Bounds on ground-state correlations in the infinite-U Hubbard model on the two-leg ladder with flux π at n = 1/3

Spin-½ electrons move on an infinite one-dimensional lattice with sites A and B in each cell, and the operators c are projected so that no site is doubly occupied. Each cell's bonds, with the far end's cell offset in brackets, are of two types:
  α: A–A(1), with t = 1; B–B(1), with t = −1
  β (rungs): A–B, with t = 1
Each site has three bonds.

  H = −Σ_bonds t T_ij,

with T_ij = Σ_σ (c†_iσ c_jσ + h.c.) and n_i = n_i↑ + n_i↓. There are n = 1/3 electrons per site, or 2/3 per cell, and e is the ground-state energy per site. What can be proved about ⟨S(A0)·S(A1)⟩ and ⟨T(A0,B0)⟩, with S_i the spin at i, and about other local means, in any ground state averaged over the translations and point symmetries of H? Sites are named by position, so B1 is site B of cell 1.

Bounds and proved ranges are rounded outwards (lower ends down, upper ends up). Percentages and ratios come from the printed numbers.

Averaging also over spin rotations changes none of the means bounded here. The state's expectation values (moments) have the given density, and obey four more kinds of constraint. Minimizing and maximizing a mean over all symmetric moments that do so is a semidefinite program, whose dual certifies the range. Symmetries may change signs of c, so within a type a hopping on a bond of opposite t counts with a minus sign.

Positivity: ⟨O†O⟩ ≥ 0 for every O on one bond, and for all linear combinations of the following. Operators are taken from windows: those of radius 0 to 4, counted in bonds, around the sites A0 A1 hold 2, 6, 10, 14 and 18 sites. The largest supplies c_i. That of radius 2 supplies S_i; n_i; c†_i c_j; c_i c_j; ñ_i c_j; S_i c_j; S_i S_j; S_i c_l. Here a pair i, j is a bond; l is two bonds from i; ñ_i = n_i − 2/3. Adjoints and all spin components are included. Positivity is also imposed for all O on the sites A0 B0 A1 B1. These involve 740 moments and give e ≥ −0.6733.

Energy: a ground state lies below every trial state. Uncorrelated sites, filled at random, have energy 0. A Fermi sea with one fixed spin direction on each site (a net spin of 0.17 per site) gives e ≤ −0.6466. Matrix-product states of bond dimension 16, 40 and 100 give e ≤ −0.6443, −0.6461 and −0.6465, the last with Sᶻ = 1/3 per cell. So the moments' energy is held below −0.6466.

Stationarity: ⟨[H, O]⟩ = 0 for every number-conserving O. A search among O of low degree gave eight independent equations with no new moments, raising the bound to −0.6731.

Stability: the state is a ground state of H − μN for some chemical potential μ, so ⟨O†[H − μN, O]⟩ ≥ 0. This is imposed for linear combinations of one-site operators from the window of radius 2. Since μ is unknown, they have to conserve N. For Hermitian O it is the sum rule ⟨[O, [H, O]]⟩ ≥ 0:
  O = n(A0) gives ⟨T(A0,B0)⟩ + 2⟨T(A0,A1)⟩ ≥ 0.

The table has the proved ranges as constraints are added, and then as some are weakened again.
constraints | ⟨S(A0)·S(A1)⟩ | ⟨T(A0,B0)⟩ | seconds
single bonds and energy | −0.1326 to 0.0442 | −0.041 to 0.667 | <0.1
positivity and energy | −0.0294 to 0.0226 | 0.165 to 0.484 | 7
+ stationarity | −0.0288 to 0.0207 | 0.212 to 0.383 | 6
+ stability | −0.0288 to 0.0207 | 0.212 to 0.383 | 6
no energy ceiling | −0.1563 to 0.0834 | −0.068 to 0.667 | 5
no energy ceiling and no stability | −0.1563 to 0.0834 | −0.667 to 0.667 | 4
For ⟨S(A0)·S(A1)⟩, stationarity narrows the range by 4.8%. With no ceiling it is 4.8 times as wide. For ⟨T(A0,B0)⟩, stationarity narrows the range by 46%. With no ceiling it is 4.3 times as wide, and there stability cuts 45% of the range.

With all constraints, the proved ranges are these, beside uncertified values.
mean | bonds apart | proved range | best trial state
⟨T(A0,B0)⟩ | 1 | 0.212 to 0.383 | 0.350
⟨T(A0,A1)⟩ | 1 | 0.455 to 0.541 | 0.472
⟨T(A0,A2)⟩ | 2 | 0.261 to 0.461 | 0.276
⟨T(A0,B2)⟩ | 3 | 0.061 to 0.271 | 0.121
⟨T(A0,A3)⟩ | 3 | −0.071 to 0.330 | 0.022
⟨S(A0)·S(A1)⟩ | 1 | −0.0288 to 0.0207 | 0.0139
⟨S(A0)·S(B0)⟩ | 1 | −0.046 to 0.033 | 0.020
⟨S(A0)·S(B1)⟩ | 2 | −0.052 to 0.041 | 0.028
⟨S(A0)·S(A2)⟩ | 2 | −0.082 to 0.039 | 0.023
⟨S(A0)·S(B2)⟩ | 3 | −0.116 to 0.095 | 0.027
⟨S(A0)·S(A3)⟩ | 3 | −0.141 to 0.125 | 0.028
⟨n(A0) n(B0)⟩ | 1 | 0.030 to 0.135 | 0.080
⟨n(A0) n(A1)⟩ | 1 | 0.015 to 0.085 | 0.056
⟨n(A0) n(A2)⟩ | 2 | 0.037 to 0.159 | 0.092
⟨n(A0) n(B1)⟩ | 2 | 0.057 to 0.172 | 0.111
⟨n(A0) n(A3)⟩ | 3 | 0.018 to 0.198 | 0.111

The sign of the spin correlation is left open for ⟨S(A0)·S(A1)⟩, ⟨S(A0)·S(B0)⟩, ⟨S(A0)·S(B1)⟩, ⟨S(A0)·S(A2)⟩, ⟨S(A0)·S(B2)⟩ and ⟨S(A0)·S(A3)⟩. The ranges prove, for instance, ⟨T(A0,A1)⟩ > ⟨T(A0,B0)⟩. The energy itself is known to 4.1% of the 0.6466 gained over the uncorrelated sites: −0.6731 ≤ e ≤ −0.6466.